Which excitation classes a density-matrix bound needs: arsabenzene (C₅H₅As), (6e, 6o)

The model geometry is planar C2v, with these bond lengths in Å: C1–C2, C1–C5 1.39; C2–C3, C4–C5 1.38; C3–As, C4–As 1.85; C1–H1 1.08; C2–H2, C5–H5 1.08; C3–H3, C4–H4 1.09. Angles: C5–C1–C2 124°, C3–C2–C1 124°, H2–C2–C1 117°, H3–C3–C2 117°. H is the Coulomb Hamiltonian of 6 electrons in the 6 natural orbitals of a ¹A₁ CASSCF/def2-SVP solution, with 31 inner orbitals (17 a₁, 1 a₂, 3 b₁, 10 b₂) kept full. This finite model is defined by its integrals in double precision, and its lower bounds say nothing about the continuum.

Orbitals (C2v labels; main atomic weights):
1 (b₁): π(C–C, C–As); C2/C5 2p 41%, C3/C4 2p 28%, C1 2p 22%
2 (a₂): π(C2–C3, C4–C5); C3/C4 2p 51%, C2/C5 2p 48%
3 (b₁): π(C–C, C–As); As 4p 43%, C1 2p 27%
4 (b₁): π*(C–As); As 4p 40%, C1 2p 27%, C3/C4 2p 25%
5 (a₂): π*(C2–C3, C4–C5); C2/C5 2p 51%, C3/C4 2p 48%
6 (b₁): π*(C–C, C–As); C2/C5 2p 43%, C3/C4 2p 27%, C1 2p 23%

The determinant Φ with occupations |222000⟩ lies at −2426.0018 hartree. E is H's lowest singlet eigenvalue, in millihartree (mEh) from there, and −E will be called the correlation energy. If operators are sorted by whether each index is filled or empty in Φ, which classes tighten the lower bound?

Energy bounds are rounded outwards (lower ones down, upper ones up). The gaps and percentages that follow come from the printed numbers.

⟨H⟩ is linear in the one- and two-electron density matrices (the moments), so its minimum under conditions that every state obeys is a lower bound, here certified in interval arithmetic. The minimizing moments are called the optimum. With annihilators a, occupations n = a†a and their total N, ⟨B†B⟩ ≥ 0 for any linear combination B of monomials aa (D), a†a† (Q) or a†a (G). For aaa (T1) or a†aa (T2), the three-electron terms cancel in ⟨B†B + BB†⟩ ≥ 0. The moments are spin-invariant, and obey the sum rules ⟨X(N − 6)⟩ = ⟨XS_z⟩ = 0 for X = 1 or a†a.

Full CI (95 ¹A₁ functions) gives a state Ψ with the leading weights |222000⟩ 0.864, |220200⟩ 0.036, |211110⟩ 0.035, |202020⟩ 0.019, |112011⟩ 0.015, |121101⟩ 0.014 and occupations 1.954, 1.896, 1.868, 0.135, 0.104, 0.043. Ψ proves E ≤ −75.027 and is numerically exact, so a lower bound's gap to that is its own slack. DQG gives E ≥ −86.82 in 0.05 s, a gap of 11.793 mEh, or 16% of the correlation energy.

Write o for an annihilator on the filled orbitals 1, 2 and 3, and v for one on the empty 4, 5 and 6. The column Φ has ⟨B†B⟩, or ⟨B†B + BB†⟩, in Φ for a monomial B on distinct spin orbitals. Moments are uncertified. Barring one class of monomials from the B of DQG gives:
class | monomials | Φ | E ≥ without it | factor on the gap
oo (D) | C(6,2) = 15 | 1 | −90.03 | ×1.27
ov (D) | 6×6 = 36 | 0 | −88.51 | ×1.14
vv (D) | C(6,2) = 15 | 0 | −90.06 | ×1.27
o†o† (Q) | C(6,2) = 15 | 0 | −89.78 | ×1.25
o†v† (Q) | 6×6 = 36 | 0 | −88.33 | ×1.13
v†v† (Q) | C(6,2) = 15 | 1 | −89.76 | ×1.25
o†o (G) | 6×6 = 36 | 0 | −130.4 | ×4.70
o†v (G) | 6×6 = 36 | 0 | −188.5 | ×9.62
v†o (G) | 6×6 = 36 | 1 | −173.7 | ×8.37
v†v (G) | 6×6 = 36 | 0 | −145.3 | ×5.96

Without vv, the optimum violates D, for example on orbitals 3 [π(C–C, C–As)], 4 [π*(C–As)] and 6 [π*(C–C, C–As)]. Take B₁ = a₃↓a₃↑, B₂ = a₄↓a₄↑ and B₃ = a₆↓a₆↑.
rounded mean of | Ψ | optimum
B₁†B₁ = n₃↑n₃↓ | 0.908 | 0.914
B₂†B₂ = n₄↑n₄↓ | 0.042 | 0.042
B₃†B₃ = n₆↑n₆↓ | 0.006 | 0.010
B₁†B₂ = a†₃↑a†₃↓a₄↓a₄↑ | −0.187 | −0.190
B₁†B₃ = a†₃↑a†₃↓a₆↓a₆↑ | −0.025 | −0.068
B₂†B₃ = a†₄↑a†₄↓a₆↓a₆↑ | 0.008 | 0.001
For B = B₁ + 3B₂ + 3B₃, the last column gives ⟨B†B⟩ = 0.914 + 9×0.042 + 9×0.010 − 6×0.190 − 6×0.068 + 18×0.001 = −0.148, against 0.212 in Ψ.

Without o†o†, the optimum violates Q, for example on orbitals 2 [π(C2–C3, C4–C5)], 3 [π(C–C, C–As)] and 4 [π*(C–As)]. Take B₁ = a†₄↑a†₄↓, B₂ = a†₃↑a†₃↓ and B₃ = a†₂↑a†₂↓.
rounded mean of | Ψ | optimum
B₁†B₁ = (1−n₄↑)(1−n₄↓) = 1 − n₄↑ − n₄↓ + n₄↑n₄↓ | 0.907 | 0.910
B₂†B₂ = (1−n₃↑)(1−n₃↓) = 1 − n₃↑ − n₃↓ + n₃↑n₃↓ | 0.041 | 0.040
B₃†B₃ = (1−n₂↑)(1−n₂↓) = 1 − n₂↑ − n₂↓ + n₂↑n₂↓ | 0.026 | 0.025
B₁†B₂ = a₄↓a₄↑a†₃↑a†₃↓ = a†₃↑a†₃↓a₄↓a₄↑ | −0.187 | −0.187
B₁†B₃ = a₄↓a₄↑a†₂↑a†₂↓ = a†₂↑a†₂↓a₄↓a₄↑ | −0.036 | −0.079
B₂†B₃ = a₃↓a₃↑a†₂↑a†₂↓ = a†₂↑a†₂↓a₃↓a₃↑ | 0.012 | −0.001
For B = B₁ + 3B₂ + 2B₃, the last column gives ⟨B†B⟩ = 0.910 + 9×0.040 + 4×0.025 − 6×0.187 − 4×0.079 − 12×0.001 = −0.080, against 0.258 in Ψ.

Without o†v, the optimum violates G, for example on orbitals 2 [π(C2–C3, C4–C5)], 3 [π(C–C, C–As)], 4 [π*(C–As)] and 5 [π*(C2–C3, C4–C5)]. Take B₁ = a†₄↑a₃↑, B₂ = a†₃↓a₄↓ and B₃ = a†₂↑a₅↑.
rounded mean of | Ψ | optimum
B₁†B₁ = n₃↑(1−n₄↑) = n₃↑ − n₃↑n₄↑ | 0.915 | 0.832
B₂†B₂ = (1−n₃↓)n₄↓ = n₄↓ − n₃↓n₄↓ | 0.049 | 0.146
B₃†B₃ = (1−n₂↑)n₅↑ = n₅↑ − n₂↑n₅↑ | 0.033 | 0.141
B₁†B₂ = a†₃↑a₄↑a†₃↓a₄↓ = a†₃↑a†₃↓a₄↓a₄↑ | −0.187 | −0.206
B₁†B₃ = a†₃↑a₄↑a†₂↑a₅↑ = −a†₂↑a†₃↑a₅↑a₄↑ | −0.079 | −0.341
B₂†B₃ = a†₄↓a₃↓a†₂↑a₅↑ = −a†₂↑a†₄↓a₅↑a₃↓ | 0.028 | −0.004
For B = B₁ + B₂ + 2B₃, the last column gives ⟨B†B⟩ = 0.832 + 0.146 + 4×0.141 − 2×0.206 − 4×0.341 − 4×0.004 = −0.250, against 0.518 in Ψ.

Now add one three-index class to DQG. An eigenvalue is the least value of a condition's mean square over B with coefficients of norm 1, here at the DQG optimum (– if above −10⁻⁵).
class | monomials | Φ | eigenvalue | E ≥ | gap closed
ooo (T1) | C(6,3) = 20 | 1 | – | −86.82 | 0%
oov (T1) | C(6,2)×6 = 90 | 0 | −0.0090 | −82.66 | 35%
ovv (T1) | 6×C(6,2) = 90 | 0 | −0.0090 | −82.82 | 34%
vvv (T1) | C(6,3) = 20 | 1 | – | −86.82 | 0%
o†oo (T2) | 6×C(6,2) = 90 | 0 | −0.00065 | −86.81 | 0.1%
o†ov (T2) | 6×6×6 = 216 | 0 | −0.016 | −82.93 | 33%
o†vv (T2) | 6×C(6,2) = 90 | 1 | – | −86.82 | 0%
v†oo (T2) | 6×C(6,2) = 90 | 1 | – | −86.82 | 0%
v†ov (T2) | 6×6×6 = 216 | 0 | −0.017 | −83.03 | 32%
v†vv (T2) | 6×C(6,2) = 90 | 0 | −0.0010 | −86.81 | 0.1%

Within oov, the DQG optimum violates T1, for example on orbitals 1 [π(C–C, C–As)], 2 [π(C2–C3, C4–C5)], 3 [π(C–C, C–As)], 4 [π*(C–As)], 5 [π*(C2–C3, C4–C5)] and 6 [π*(C–C, C–As)]. Take B₁ = a₆↑a₃↑a₁↓, B₂ = a₅↑a₃↑a₂↓ and B₃ = a₄↑a₃↓a₃↑ (braces are anticommutators).
rounded mean of | Ψ | DQG
{B₁†, B₁} = n₁↓n₃↑n₆↑ + (1−n₁↓)(1−n₃↑)(1−n₆↑) = 1 − n₁↓ − n₃↑ − n₆↑ + n₁↓n₃↑ + n₁↓n₆↑ + n₃↑n₆↑ | 0.0090 | 0.0072
{B₂†, B₂} = n₂↓n₃↑n₅↑ + (1−n₂↓)(1−n₃↑)(1−n₅↑) | 0.0074 | 0.0032
{B₃†, B₃} = n₃↑n₃↓n₄↑ + (1−n₃↑)(1−n₃↓)(1−n₄↑) | 0.0050 | 0.0029
{B₁†, B₂} = [n₃↑ + (1−n₃↑)]a†₁↓a†₆↑a₅↑a₂↓ = a†₁↓a†₆↑a₅↑a₂↓ | 0.0050 | 0.0051
{B₁†, B₃} = −[n₃↑ + (1−n₃↑)]a†₁↓a†₆↑a₄↑a₃↓ = −a†₁↓a†₆↑a₄↑a₃↓ | 0.0028 | 0.0057
{B₂†, B₃} = −[n₃↑ + (1−n₃↑)]a†₂↓a†₅↑a₄↑a₃↓ = −a†₂↓a†₅↑a₄↑a₃↓ | −0.0018 | −0.0042
For B = B₁ − B₂ − B₃, the last column gives ⟨B†B + BB†⟩ = 0.0072 + 0.0032 + 0.0029 − 2×0.0051 − 2×0.0057 − 2×0.0042 = −0.0167, against 0.0022 in Ψ. Alone, this 3×3 block gives E ≥ −85.50, closing 11% of the gap.

Two classes in the same B also bring their cross terms. The best six of the 21 pairs within T1 or T2:
pair | their separate shares | E ≥ | gap closed
oov with ovv | 35% and 34% | −80.79 | 51%
o†ov with v†ov | 33% and 32% | −80.85 | 51%
ooo with ovv | 0% and 34% | −80.85 | 51%
oov with vvv | 35% and 0% | −80.88 | 50%
o†vv with v†ov | 0% and 32% | −81.59 | 44%
o†ov with v†oo | 33% and 0% | −81.69 | 44%

Across oov and ovv, the DQG optimum violates T1, for example on orbitals 1, 3 [π(C–C, C–As)], 4 [π*(C–As)] and 6 [π*(C–C, C–As)]. Take B₁ = a₆↑a₃↓a₁↑, B₂ = a₆↑a₄↓a₃↑ and B₃ = a₄↑a₃↓a₃↑.
rounded mean of | Ψ | DQG
{B₁†, B₁} = n₁↑n₃↓n₆↑ + (1−n₁↑)(1−n₃↓)(1−n₆↑) = 1 − n₁↑ − n₃↓ − n₆↑ + n₁↑n₃↓ + n₁↑n₆↑ + n₃↓n₆↑ | 0.0169 | 0.0171
{B₂†, B₂} = n₃↑n₄↓n₆↑ + (1−n₃↑)(1−n₄↓)(1−n₆↑) | 0.0119 | 0.0103
{B₃†, B₃} = n₃↑n₃↓n₄↑ + (1−n₃↑)(1−n₃↓)(1−n₄↑) | 0.0050 | 0.0029
{B₁†, B₂} = [n₆↑ + (1−n₆↑)]a†₁↑a†₃↓a₄↓a₃↑ = a†₁↑a†₃↓a₄↓a₃↑ | −0.0008 | −0.0025
{B₁†, B₃} = [n₃↓ + (1−n₃↓)]a†₁↑a†₆↑a₄↑a₃↑ = a†₁↑a†₆↑a₄↑a₃↑ | −0.0044 | −0.0076
{B₂†, B₃} = [n₃↑ + (1−n₃↑)]a†₄↓a†₆↑a₄↑a₃↓ = a†₄↓a†₆↑a₄↑a₃↓ | −0.0008 | −0.0036
For B = B₁ + B₂ + 2B₃, the last column gives ⟨B†B + BB†⟩ = 0.0171 + 0.0103 + 4×0.0029 − 2×0.0025 − 4×0.0076 − 4×0.0036 = −0.0108, against 0.0264 in Ψ. Alone, this 3×3 block gives E ≥ −86.78, closing 0.3% of the gap.

Across o†ov and v†ov, the DQG optimum violates T2, for example on orbitals 1 [π(C–C, C–As)], 2 [π(C2–C3, C4–C5)], 3 [π(C–C, C–As)], 4 [π*(C–As)], 5 [π*(C2–C3, C4–C5)] and 6 [π*(C–C, C–As)]. Take B₁ = a†₄↓a₆↑a₃↑, B₂ = a†₅↓a₆↑a₂↑, B₃ = a†₃↓a₆↑a₁↑ and B₄ = a†₃↓a₅↑a₂↑, with {B₁†, B₄} = 0.
rounded mean of | Ψ | DQG
{B₁†, B₁} = n₃↑(1−n₄↓)n₆↑ + (1−n₃↑)n₄↓(1−n₆↑) = n₄↓ − n₃↑n₄↓ + n₃↑n₆↑ − n₄↓n₆↑ | 0.0600 | 0.0555
{B₂†, B₂} = n₂↑(1−n₅↓)n₆↑ + (1−n₂↑)n₅↓(1−n₆↑) | 0.0421 | 0.0313
{B₃†, B₃} = n₁↑(1−n₃↓)n₆↑ + (1−n₁↑)n₃↓(1−n₆↑) | 0.0100 | 0.0131
{B₄†, B₄} = n₂↑(1−n₃↓)n₅↑ + (1−n₂↑)n₃↓(1−n₅↑) | 0.0093 | 0.0054
{B₁†, B₂} = −[n₆↑ + (1−n₆↑)]a†₃↑a†₅↓a₄↓a₂↑ = −a†₃↑a†₅↓a₄↓a₂↑ | −0.0386 | −0.0402
{B₁†, B₃} = −[n₆↑ + (1−n₆↑)]a†₃↑a†₃↓a₄↓a₁↑ = −a†₃↑a†₃↓a₄↓a₁↑ | −0.0004 | −0.0032
{B₂†, B₃} = −[n₆↑ + (1−n₆↑)]a†₂↑a†₃↓a₅↓a₁↑ = −a†₂↑a†₃↓a₅↓a₁↑ | −0.0009 | −0.0031
{B₂†, B₄} = [n₂↑ + (1−n₂↑)]a†₃↓a†₆↑a₅↓a₅↑ = a†₃↓a†₆↑a₅↓a₅↑ | 0.0012 | 0.0027
{B₃†, B₄} = [(1−n₃↓) + n₃↓]a†₁↑a†₆↑a₅↑a₂↑ = a†₁↑a†₆↑a₅↑a₂↑ | 0.0062 | 0.0070
For B = B₁ + B₂ + B₃ − B₄, the last column gives ⟨B†B + BB†⟩ = 0.0555 + 0.0313 + 0.0131 + 0.0054 − 2×0.0402 − 2×0.0032 − 2×0.0031 − 2×0.0027 − 2×0.0070 = −0.0071, against 0.0268 in Ψ. Alone, this 4×4 block gives E ≥ −86.64, closing 1.5% of the gap.

From the best pair, classes are added according to the eigenvalue that they expose at the last optimum.
added | eigenvalue | spin-adapted operators | E ≥ | gap over −E | DQG gap closed | seconds
oov, ovv | −0.010 | 72 | −80.79 | 7.7% | 51% | 0.07
vvv | −0.0071 | 81 | −78.14 | 4.1% | 74% | 0.09
ooo | −0.00098 | 90 | −77.86 | 3.8% | 76% | 0.08
o†ov, v†ov | −0.00052 | 252 | −77.83 | 3.7% | 76% | 0.2
o†vv | −0.00091 | 288 | −77.49 | 3.3% | 79% | 0.2
o†oo | −0.00096 | 324 | −76.751 | 2.3% | 85% | 0.3
v†vv | −0.00060 | 360 | −76.263 | 1.6% | 90% | 0.4
v†oo | −0.00041 | 396 | −75.556 | 0.71% | 96% | 0.4

With 18% of the operators, oov and ovv bring 54% of what all of T1 and T2 bring.